The critical coupling of a confined well in three dimensions

A particle in three dimensions is kept in r < 1, with ψ = 0 at r = 1. It has H = p² − λv, with ħ = 1 and v = 1 + 3r². Enclose the coupling λ₁ above which it has a negative level with angular momentum ℓ = 2.

Bounds are rounded outwards (lower ones down, upper ones up). Gaps and percentages come from the rounded numbers as printed.

Writing ψ = r²Yf(r), with Y a spherical harmonic, makes f a radial function in 7 dimensions, with ∇²f = f″ + 6f′/r and weight r⁶. The wall sets f(1) = 0. Let G invert f ↦ −∇²f; here Grⁿ = (1 − rⁿ⁺²)/((n + 2)(n + 7)). Then 1/λ₁ is the top eigenvalue of the positive Birman–Schwinger operator K = Gv. The trace of K is (Gv)(0) = 1/14 + 1/12 = 13/84, so λ₁ ≥ 84/13 > 6.46.

For f > 0 and g = Kf, −∇²g = vf, so Barta's inequality and the Rayleigh quotient of g give inf f/g ≤ λ₁ ≤ ∫vfg/∫vg². Integrals use ∫rⁿ = 1/(n + 7) with the weight.

With f = 1 − r², vf = 1 + 2r² − 3r⁴ and g = (1/1386)h, where h = 113 − 99r² − 77r⁴ + 63r⁶.
  (113 + 14r² − 63r⁴)(f/g − 73/6) = 67/6 − 511r²/3 + 1533r⁴/2 = (1533/2)(r² − 1/9)² + 46/27 ≥ 0
  ∫vfh = 113/7 + 127/9 − 614/11 + 206/13 + 119/5 − 189/17 = 2269952/765765
  ∫vh² = 12769/7 + 5311/3 − 6793 + 6681/13 + 81907/15 − 29337/17 − 1323 + 567 = 2275328/7735
So λ₁ ≥ 73/6 > 12.16 and λ₁ ≤ 1386·(2269952/765765)/(2275328/7735) = 62069/4444 < 13.97.

So 12.16 ≤ λ₁ ≤ 13.97, a gap of 13% of λ₁ itself. Numerically (uncertified) λ₁ ≈ 13.899. On the same scale the lower bounds 6.46 and 12.16 miss it by 54% and 13%, and the upper by 0.51%.